Two-mode Rabi model with a Kerr term: lowest level of a sector

A doublet (σz = ±1, σ₊ = σ₋† = |↑⟩⟨↓|) couples to untruncated oscillators a and b. In units of a's quantum,
H = a†a + 0.5b†b + 0.25σz + 0.02a†²a² + 0.1(ab + a†b†)(σ₊ + σ₋).
Enclose the lowest energy E among the states that H connects to |0,0,↓⟩ (no quanta in a, none in b).

Bounds are rounded outwards (lower ones down, upper ones up). Gaps, misses and percentage errors come from the printed numbers.

abσ₊ annihilates |0,0,↓⟩, and a†b†σ₊ and a†b†σ₋ alternately generate |0,0,↓⟩, |1,1,↑⟩, |2,2,↓⟩, |3,3,↑⟩, |4,4,↓⟩, …. In this chain d(n) = ⟨n|H|n⟩ and β(n) = ⟨n−1|H|n⟩², counting sites from 0.
|2j,2j,↓⟩: d(2j) = 2j + 0.5(2j) − 0.25 + 0.02(2j)(2j−1) = 0.08j² + 2.96j − 0.25, β(2j) = 0.01(2j)².
|2j+1,2j+1,↑⟩: d(2j+1) = (2j+1) + 0.5(2j+1) + 0.25 + 0.02(2j+1)(2j) = 0.08j² + 3.04j + 1.75, β(2j+1) = 0.01(2j+1)².
Thus d = −0.25, 1.75, 2.79, 4.87, 5.99, 8.15, 9.35, 11.59, … and β = 0, 0.01, 0.04, 0.09, 0.16, 0.25, 0.36, 0.49, ….

For any weight q > 0, a link can lower the energy by at most qψ(n)² + (β/q)ψ(n−1)², by a completed square. So H ≥ diag R, with R(n) = d(n) − q(n) − β(n+1)/q(n+1) and q(0) = 0. The weights q(2j) = 2j and q(2j+1) = 1.6(2j+1) give
R(2j) = 0.08j² + 2.96j − 0.25 − 2j − 0.00625(2j+1) = 0.08j² + 0.9475j − 0.25625,
R(2j+1) = 0.08j² + 3.04j + 1.75 − 1.6(2j+1) − 0.01(2j+2) = 0.08j² − 0.18j + 0.13.
So R = −0.25625, 0.13, 0.77125, 0.03, 1.95875, … and E ≥ R(0) = −0.25625.

Now keep sites 0 to 3 exact. For the tail, q(2j) = 1.25(2j) and q(2j+1) = 1.25(2j+1) give
R(2j) = 0.08j² + 2.96j − 0.25 − 1.25(2j) − 0.008(2j+1) = 0.08j² + 0.444j − 0.258,
R(2j+1) = 0.08j² + 3.04j + 1.75 − 1.25(2j+1) − 0.008(2j+2) = 0.08j² + 0.524j + 0.484.
Beyond site 3, R(n) ≥ R(4) = 0.95 ≥ x = −0.2552, so there the pivots of H − x, eliminated inwards by p(n) = d(n) − x − β(n+1)/p(n+1), are at least q(n). From q(4) = 5, rounding down:
p(3): 5.1252 − 0.16/5 → 5.0932
p(2): 3.0452 − 0.09/5.0932 → 3.0275
p(1): 2.0052 − 0.04/3.0275 → 1.9919
p(0): 0.0052 − 0.01/1.9919 → 0.0001
All are positive, so E ≥ −0.2552. The state ψ = (20, −1) has Σψ² = 401 and Σdψ² = −100 + 1.75 = −98.25, and the links subtract 2(20√0.01) ≥ 4, so ⟨H⟩ ≤ (−98.25 − 4)/401 ≤ −0.2549.

The coupling lowers the level by S = d(0) − E ≈ 0.00502. Each row is a separate certificate, whose pivots keep more digits than the worked ones.
last site kept | lower (pivots) | upper (chain cut there) | gap/S | time
1 | −0.255028 | −0.254987 | 0.0082 | 4 ms
2 | −0.25502064 | −0.25502037 | 5.4e-5 | 4 ms
3 | −0.2550205651 | −0.2550205638 | 2.6e-7 | 4 ms

The bound −0.25625 misses by 24% of S, of which 80% is ⟨R⟩ − R(0) and 20% the dropped squares. Uncertified, ⟨a†a⟩ ≈ 0.00254, ⟨b†b⟩ ≈ 0.00254 and ⟨σz⟩ ≈ −0.995.

Second-order perturbation theory about site 0 gives −0.25 − 0.01/2 ≈ −0.255000000, which is too high by 0.41% of S. Fourth order adds (0.01/2²)(0.01/2 − 0.04/3.04) ≈ −0.000020395, and the sum, −0.255020395, is too high by 0.0034% of S. Without the odd links (rotating-wave approximation) the lowest level is the unpaired |0,0,↓⟩, at −0.25, which is too high by 100% of S.

With the couplings scaled by λ, new round weights, and the miss and S taken from each row's upper bound:
λ | bound from the least R | E | its miss/S
0.25 | −0.250500 | [−0.250313, −0.250312] | 60%
0.5 | −0.252000 | [−0.251252, −0.251251] | 60%
1.5 | −0.26500 | [−0.26136, −0.26135] | 32%
2 | −0.27500 | [−0.27034, −0.27033] | 23%
3 | −0.30625 | [−0.29679, −0.29678] | 20%